Free energy of the three-state Potts antiferromagnet on a three-dimensional net with coordination 4, 5, 6 and 7

The infinite net has sites A, B, C and D in each cell (x,y,z). The bonds are A–B, A–B(1,0,0), A–B(0,1,0), A–B(1,1,0), A–C, A–D(1,1,−1), B–C, B–D, B–D(0,0,−1), C–D, C–D(1,1,0) and their translates, where a bare letter means cell 0. Each site has one of the colours a, b, c, and δᵢⱼ is 1 for equal colours and 0 otherwise. The Boltzmann weight has a factor (1/2)^δᵢⱼ for each bond. Z sums these weights on a box of N sites with free boundaries. Bound p = lim (ln Z)/N, which is −βf per site.

Bounds are rounded outwards (lower ones down, upper ones up), and the gaps between them come from the printed numbers.

The best product state found is uniform. By Gibbs–Bogoliubov, p is at least any state's entropy plus its mean log weight, here ln 3 + (11/12) ln(1/2), so p ≥ 0.4632.

Order the sites by z, then y, then x, then letter, and write the weight as a product of one factor W per site, which depends on that site and on a few earlier ones, its shield. Summing over the last site turns its W into a number R(shield), and so on backwards, so each site multiplies Z by between min R and max R. Moving a positive factor from some sites in one W to their translates in another leaves p unchanged, and can make R more even. Each site is numbered 0, and its shield 1, 2, … is the first k of its list, but always includes those before the semicolon, with which it interacts.
A: D(1,1,−1); A(−1,0,0), A(0,−1,0), A(−1,−1,0), D(0,0,−1), A(1,−1,0), D(0,1,−1), D(1,0,−1), D(1,2,−1)
B: A, A(−1,0,0), A(0,−1,0), A(−1,−1,0), D(0,0,−1); C(−1,−1,0), D(−1,0,0), D(0,−1,0), D(−1,−1,0)
C: B, A; C(−1,−1,0), D(1,1,−1), D(2,2,−1), D(−1,0,0), D(0,−1,0), D(1,2,−1), D(2,1,−1)
D: C, B, C(−1,−1,0); D(−1,0,0), D(0,−1,0), D(−1,−1,0), D(1,−1,0), C(−1,0,0), C(0,−1,0)
Shield states are listed up to permuting the colours.

With nothing moved, only the sites that interact with site 0 matter.
A: W = (1/2)^δ₀₁, and R = 1/2 + 2 = 5/2 always.
B: W = (1/2)^(δ₀₁ + δ₀₂ + δ₀₃ + δ₀₄ + δ₀₅). The 41 sums run from R(aabbc) = 2×1/4 + 1/2 = 1 to R(aaaaa) = 1/32 + 2 = 65/32.
C: W = (1/2)^(δ₀₁ + δ₀₂), so R(aa) = 1/4 + 2 = 9/4, R(ab) = 2×1/2 + 1 = 2.
D: W = (1/2)^(δ₀₁ + δ₀₂ + δ₀₃), so R(aaa) = 1/8 + 2 = 17/8, R(aab) = R(aba) = R(abb) = 1/4 + 1/2 + 1 = 7/4, R(abc) = 3×1/2 = 3/2.
Hence 5/2 × 1 × 2 × 3/2 ≤ e^(4p) ≤ 5/2 × 65/32 × 9/4 × 17/8, and 0.503 ≤ p ≤ 0.798.

At k = 1, move factors from 1,2 of C to 0,1 of B and 1,2 of D to 0,1 of C.
A: W = (1/2)^δ₀₁, and R = 1/2 + 2 = 5/2 always.
B: W = (1/2)^(δ₀₁ + δ₀₂ + δ₀₃ + δ₀₄ + δ₀₅) · (8/7)^δ₀₁. The 41 sums run from R(aabbc) = 2/7 + 1/4 + 1/2 = 29/28 to R(aaaaa) = 1/28 + 2 = 57/28.
C: W = (1/2)^(δ₀₁ + δ₀₂) · (7/8)^δ₁₂ · (6/5)^δ₀₁, so R(aa) = 21/80 + 2×7/8 = 161/80, R(ab) = 3/5 + 1/2 + 1 = 21/10.
D: W = (1/2)^(δ₀₁ + δ₀₂ + δ₀₃) · (5/6)^δ₁₂, so R(aaa) = 5/48 + 2×5/6 = 85/48, R(aab) = 5/24 + 5/12 + 5/6 = 35/24, R(aba) = R(abb) = 1/4 + 1/2 + 1 = 7/4, R(abc) = 3×1/2 = 3/2.
Hence 5/2 × 29/28 × 161/80 × 35/24 ≤ e^(4p) ≤ 5/2 × 57/28 × 21/10 × 85/48, and 0.507 ≤ p ≤ 0.736.

At k = 4, move factors from 1,2 of B to 0,2 of A; 1,3 of B to 0,3 of A; 1,4 of B to 0,4 of A; 3,4 of B to 0,2 of A; 4,5 of B to 0,1 of A; 1,2 of C to 0,1 of B and 1,2 of D to 0,1 of C.
A: W = (1/2)^δ₀₁ · (13/12)^(δ₀₂ + δ₀₃) · (9/8)^δ₀₄ · (11/10)^(δ₀₁ + δ₀₂), so R(aaaa) = 0.799 + 2 = 2.799, R(aaab) = 2.835, R(aaba) = 2.821, R(aabb) = 2.874, R(aabc) = 2.864, R(abaa) = 2.862, R(abab) = 2.936, R(abac) = 2.913, R(abba) = 2.910, R(abbb) = 0.550 + 1.452 + 1 = 3.002, R(abbc) = 2.966, R(abca) = 2.894, R(abcb) = 2.974, R(abcc) = 2.960.
B: W = (1/2)^(δ₀₁ + δ₀₂ + δ₀₃ + δ₀₄ + δ₀₅) · (12/13)^(δ₁₂ + δ₁₃) · (8/9)^δ₁₄ · (10/11)^(δ₃₄ + δ₄₅) · (10/9)^δ₀₁. The 41 sums run from R(abaac) = 0.10360 + 2×0.37296 ≈ 0.8495 to R(aaaba) = 0.059 + 0.426 + 0.852 = 1.337.
C: W = (1/2)^(δ₀₁ + δ₀₂) · (9/10)^δ₁₂ · (7/6)^δ₀₁, so R(aaaa) = R(aaab) = R(aaba) = R(aabb) = R(aabc) = 21/80 + 2×9/10 = 33/16, and otherwise R = 25/12.
D: W = (1/2)^(δ₀₁ + δ₀₂ + δ₀₃) · (6/7)^δ₁₂, so R(aaaa) = R(aaab) = 3/28 + 2×6/7 = 51/28, R(abaa) = R(abab) = R(abac) = R(abba) = R(abbb) = R(abbc) = 1/4 + 1/2 + 1 = 7/4, and otherwise R = 3/2.
Hence, rounding outwards, 2.798 × 0.8495 × 33/16 × 3/2 ≤ e^(4p) ≤ 3.003 × 1.338 × 25/12 × 51/28, and 0.498 ≤ p ≤ 0.682.

Next, arbitrary moved factors are optimized for each side separately, the lower one by a local search. The upper bound is then the Markov entropy decomposition, which replaces the entropy per site by that of a site given its shield. Gaps are relative to Δ = p − 0.4632, the gain over uniformly random states, which is 0.124 at the midpoint of the best bounds.
k | shield states | p ≥ | p ≤ | gap/Δ | time
1 | 49 | 0.520 | 0.683 | 131% | 0.09 s
2 | 50 | 0.520 | 0.665 | 117% | 0.08 s
3 | 56 | 0.532 | 0.665 | 107% | 0.08 s
4 | 83 | 0.535 | 0.659 | 100% | 0.1 s
5 | 164 | 0.537 | 0.654 | 94% | 0.1 s
6 | 488 | 0.548 | 0.625 | 62% | 0.2 s
7 | 1,460 | 0.560 | 0.616 | 45% | 0.6 s
8 | 4,376 | 0.571 | 0.604 | 27% | 2 s
9 | 13,124 | 0.572 | 0.603 | 25% | 7 s

The Bethe approximation, 0.5972, is not excluded by the bounds. At k = 6, the upper bound is 0.798 with nothing moved, no better with one-site factors, 0.638 with pairs and 0.625 with triples, as with all factors.

The local distribution that attains the k = 9 upper bound has, uncertified, ⟨δᵢⱼ⟩ = 0.193, against 0.333 in the product state. With the weight (1/2)^(δᵢⱼ) changed to w^(δᵢⱼ), the bounds on p are these.
w | product state ≥ | k = 6 ≥ | k = 6 ≤
1/5 | 0.086 | −0.021 | 0.345
1/3 | 0.205 | 0.280 | 0.467
2/5 | 0.293 | 0.396 | 0.529
1/2 | 0.463 | 0.548 | 0.625
3/5 | 0.630 | 0.679 | 0.721
2/3 | 0.726 | 0.759 | 0.785
4/5 | 0.894 | 0.9049 | 0.9118